Bounding H² instead of H: the Majorana–Hubbard model on a graph of six sites and six bonds

The γᵢ are Hermitian, with γᵢγⱼ + γⱼγᵢ = 2δᵢⱼ, and act on 8 states, of both fermion parities. A string is a Hermitian product such as iγ₁γ₂, and squares to 1. Enclose the lowest eigenvalue E₀ of
  (a) H = 2iγ₁γ₂ + 3iγ₂γ₃ + 3iγ₃γ₄ + 3iγ₃γ₅ + 2iγ₄γ₆ + 2iγ₅γ₆ + 3γ₃γ₄γ₅γ₆
  (b) H = −iγ₁γ₂ − iγ₂γ₃ − iγ₃γ₄ − iγ₃γ₅ − 2iγ₄γ₆ − 2iγ₅γ₆ − γ₃γ₄γ₅γ₆

Bounds are rounded outwards (lower ones down, upper ones up). Percentages come from the rounded numbers as printed.

(a) A sum Σ aP of mutually anticommuting strings squares to Σ a², so it is at least −√(Σ a²). Splitting the terms into such groups,
  3iγ₂γ₃ + 3iγ₃γ₄ + 3iγ₃γ₅ ≥ −√(9 + 9 + 9) = −3√3
  2iγ₄γ₆ + 2iγ₅γ₆ ≥ −√(4 + 4) = −2√2
  2iγ₁γ₂ + 3γ₃γ₄γ₅γ₆ ≥ −5 (term by term)
and E₀ ≥ −5 − 2√2 − 3√3 ≥ −13.0246.

In H², only commuting pairs leave cross terms:
  2(2iγ₁γ₂)(3iγ₃γ₄) = −12γ₁γ₂γ₃γ₄
  2(2iγ₁γ₂)(3iγ₃γ₅) = −12γ₁γ₂γ₃γ₅
  2(2iγ₁γ₂)(2iγ₄γ₆) = −8γ₁γ₂γ₄γ₆
  2(2iγ₁γ₂)(2iγ₅γ₆) = −8γ₁γ₂γ₅γ₆
  2(2iγ₁γ₂)(3γ₃γ₄γ₅γ₆) = 12iγ₁γ₂γ₃γ₄γ₅γ₆
  2(3iγ₂γ₃)(2iγ₄γ₆) = −12γ₂γ₃γ₄γ₆
  2(3iγ₂γ₃)(2iγ₅γ₆) = −12γ₂γ₃γ₅γ₆
  2(3iγ₃γ₄)(2iγ₅γ₆) = −12γ₃γ₄γ₅γ₆
  2(3iγ₃γ₄)(3γ₃γ₄γ₅γ₆) = −18iγ₅γ₆
  2(3iγ₃γ₅)(2iγ₄γ₆) = 12γ₃γ₄γ₅γ₆
  2(3iγ₃γ₅)(3γ₃γ₄γ₅γ₆) = 18iγ₄γ₆
  2(2iγ₄γ₆)(3γ₃γ₄γ₅γ₆) = 12iγ₃γ₅
  2(2iγ₅γ₆)(3γ₃γ₄γ₅γ₆) = −12iγ₃γ₄
So H² = 48 − 12γ₁γ₂γ₃γ₄ − 12γ₁γ₂γ₃γ₅ − 8γ₁γ₂γ₄γ₆ − 8γ₁γ₂γ₅γ₆ + 12iγ₁γ₂γ₃γ₄γ₅γ₆ − 12γ₂γ₃γ₄γ₆ − 12γ₂γ₃γ₅γ₆ − 18iγ₅γ₆ + 18iγ₄γ₆ + 12iγ₃γ₅ − 12iγ₃γ₄. Shifting H cancels iγ₄γ₆: (H − 9/2)² = 273/4 − 12γ₁γ₂γ₃γ₄ − 12γ₁γ₂γ₃γ₅ − 8γ₁γ₂γ₄γ₆ − 8γ₁γ₂γ₅γ₆ + 12iγ₁γ₂γ₃γ₄γ₅γ₆ − 18iγ₁γ₂ − 12γ₂γ₃γ₄γ₆ − 12γ₂γ₃γ₅γ₆ − 27iγ₂γ₃ − 27γ₃γ₄γ₅γ₆ − 36iγ₅γ₆ − 39iγ₃γ₄ − 15iγ₃γ₅.

Grouping again,
  −27iγ₂γ₃ − 39iγ₃γ₄ − 15iγ₃γ₅ ≤ √(729 + 1521 + 225) = 15√11
  −12γ₁γ₂γ₃γ₄ − 8γ₁γ₂γ₄γ₆ ≤ √(144 + 64) = 4√13
  −12γ₁γ₂γ₃γ₅ − 36iγ₅γ₆ ≤ √(144 + 1296) = 12√10
  −12γ₂γ₃γ₄γ₆ − 12γ₂γ₃γ₅γ₆ − 27γ₃γ₄γ₅γ₆ ≤ √(144 + 144 + 729) = 3√113
  −18iγ₁γ₂ − 8γ₁γ₂γ₅γ₆ + 12iγ₁γ₂γ₃γ₄γ₅γ₆ ≤ 38 (term by term)
Thus (H − 9/2)² ≤ 425/4 + 12√10 + 15√11 + 4√13 + 3√113 and E₀ ≥ −11.0004.

For an upper bound, start from the state with iγ₁γ₂ = iγ₃γ₄ = iγ₅γ₆ = −1. With c = cos θ and s = sin θ, U = exp(iθG/2) has U†PU = cP + i·sPG if P anticommutes with G. Apply U in turn for
  G = iγ₂γ₄, c₁ = 12/13, s₁ = 5/13
  G = iγ₃γ₆, c₂ = 40/41, s₂ = 9/41
Only products of the fixed strings have nonzero means in the starting state, so ⟨iγ₁γ₂⟩ = ⟨γ₃γ₄γ₅γ₆⟩ = −c₁ = −12/13, ⟨iγ₂γ₃⟩ = −s₁c₂ = −200/533, ⟨iγ₃γ₄⟩ = −c₁c₂ = −480/533, ⟨iγ₃γ₅⟩ = −s₂ = −9/41, ⟨iγ₄γ₆⟩ = c₁s₂ = 108/533, ⟨iγ₅γ₆⟩ = −c₂ = −40/41. This gives ⟨H⟩ = 2·(−12/13) + 3·(−200/533) + 3·(−480/533) + 3·(−9/41) + 2·(108/533) + 2·(−40/41) + 3·(−12/13) = −5675/533 ≤ −10.6472.

Hence −11.0004 ≤ E₀ ≤ −10.6472, a gap of 3.3% of the trial energy's depth below the spectrum's mean (at 0). Numerically (uncertified) E₀ ≈ −10.6649, so the lower bound has 95% of the slack.

(b) Grouping the terms,
  −iγ₂γ₃ − iγ₃γ₄ − iγ₃γ₅ ≥ −√(1 + 1 + 1) = −√3
  −2iγ₄γ₆ − 2iγ₅γ₆ ≥ −√(4 + 4) = −2√2
  −iγ₁γ₂ − γ₃γ₄γ₅γ₆ ≥ −2 (term by term)
and E₀ ≥ −2 − 2√2 − √3 ≥ −6.5605.

The cross terms are
  2(−iγ₁γ₂)(−iγ₃γ₄) = −2γ₁γ₂γ₃γ₄
  2(−iγ₁γ₂)(−iγ₃γ₅) = −2γ₁γ₂γ₃γ₅
  2(−iγ₁γ₂)(−2iγ₄γ₆) = −4γ₁γ₂γ₄γ₆
  2(−iγ₁γ₂)(−2iγ₅γ₆) = −4γ₁γ₂γ₅γ₆
  2(−iγ₁γ₂)(−γ₃γ₄γ₅γ₆) = 2iγ₁γ₂γ₃γ₄γ₅γ₆
  2(−iγ₂γ₃)(−2iγ₄γ₆) = −4γ₂γ₃γ₄γ₆
  2(−iγ₂γ₃)(−2iγ₅γ₆) = −4γ₂γ₃γ₅γ₆
  2(−iγ₃γ₄)(−2iγ₅γ₆) = −4γ₃γ₄γ₅γ₆
  2(−iγ₃γ₄)(−γ₃γ₄γ₅γ₆) = −2iγ₅γ₆
  2(−iγ₃γ₅)(−2iγ₄γ₆) = 4γ₃γ₄γ₅γ₆
  2(−iγ₃γ₅)(−γ₃γ₄γ₅γ₆) = 2iγ₄γ₆
  2(−2iγ₄γ₆)(−γ₃γ₄γ₅γ₆) = 4iγ₃γ₅
  2(−2iγ₅γ₆)(−γ₃γ₄γ₅γ₆) = −4iγ₃γ₄
So H² = 13 − 2γ₁γ₂γ₃γ₄ − 2γ₁γ₂γ₃γ₅ − 4γ₁γ₂γ₄γ₆ − 4γ₁γ₂γ₅γ₆ + 2iγ₁γ₂γ₃γ₄γ₅γ₆ − 4γ₂γ₃γ₄γ₆ − 4γ₂γ₃γ₅γ₆ − 2iγ₅γ₆ + 2iγ₄γ₆ + 4iγ₃γ₅ − 4iγ₃γ₄. Shifting H cancels iγ₃γ₄: (H − 2)² = 17 − 2γ₁γ₂γ₃γ₄ − 2γ₁γ₂γ₃γ₅ − 4γ₁γ₂γ₄γ₆ − 4γ₁γ₂γ₅γ₆ + 2iγ₁γ₂γ₃γ₄γ₅γ₆ + 4iγ₁γ₂ − 4γ₂γ₃γ₄γ₆ − 4γ₂γ₃γ₅γ₆ + 4iγ₂γ₃ + 4γ₃γ₄γ₅γ₆ + 6iγ₅γ₆ + 10iγ₄γ₆ + 8iγ₃γ₅.

Grouping again,
  4iγ₁γ₂ + 4iγ₂γ₃ ≤ √(16 + 16) = 4√2
  −2γ₁γ₂γ₃γ₄ − 4γ₁γ₂γ₄γ₆ ≤ √(4 + 16) = 2√5
  8iγ₃γ₅ − 4γ₂γ₃γ₄γ₆ + 6iγ₅γ₆ ≤ √(64 + 16 + 36) = 2√29
  10iγ₄γ₆ − 4γ₁γ₂γ₅γ₆ − 4γ₂γ₃γ₅γ₆ ≤ √(100 + 16 + 16) = 2√33
  −2γ₁γ₂γ₃γ₅ + 4γ₃γ₄γ₅γ₆ + 2iγ₁γ₂γ₃γ₄γ₅γ₆ ≤ 8 (term by term)
Thus (H − 2)² ≤ 25 + 4√2 + 2√5 + 2√29 + 2√33 and E₀ ≥ −5.5756.

For an upper bound, start from the state with iγ₁γ₂ = iγ₅γ₆ = 1, iγ₃γ₄ = −1. Apply U in turn for
  G = iγ₄γ₅, c₁ = 3/5, s₁ = −4/5
  G = iγ₁γ₃, c₂ = 12/13, s₂ = −5/13
  G = iγ₃γ₆, c₃ = 24/25, s₃ = 7/25
Then ⟨iγ₁γ₂⟩ = ⟨γ₃γ₄γ₅γ₆⟩ = c₂ = 12/13, ⟨iγ₂γ₃⟩ = −s₂c₃ = 24/65, ⟨iγ₃γ₄⟩ = −c₁c₂c₃ − s₁s₃ = −4/13, ⟨iγ₃γ₅⟩ = −s₁c₂c₃ + c₁s₃ = 57/65, ⟨iγ₄γ₆⟩ = −s₁c₃ + c₁c₂s₃ = 12/13, ⟨iγ₅γ₆⟩ = c₁c₃ + s₁c₂s₃ = 24/65. This gives ⟨H⟩ = −12/13 − 24/65 + 4/13 − 57/65 − 2·(12/13) − 2·(24/65) − 12/13 = −349/65 ≤ −5.3692.

Hence −5.5756 ≤ E₀ ≤ −5.3692, a gap of 3.8% of the trial energy's depth below the spectrum's mean (at 0). Numerically E₀ ≈ −5.3718, so the lower bound has 99% of the slack.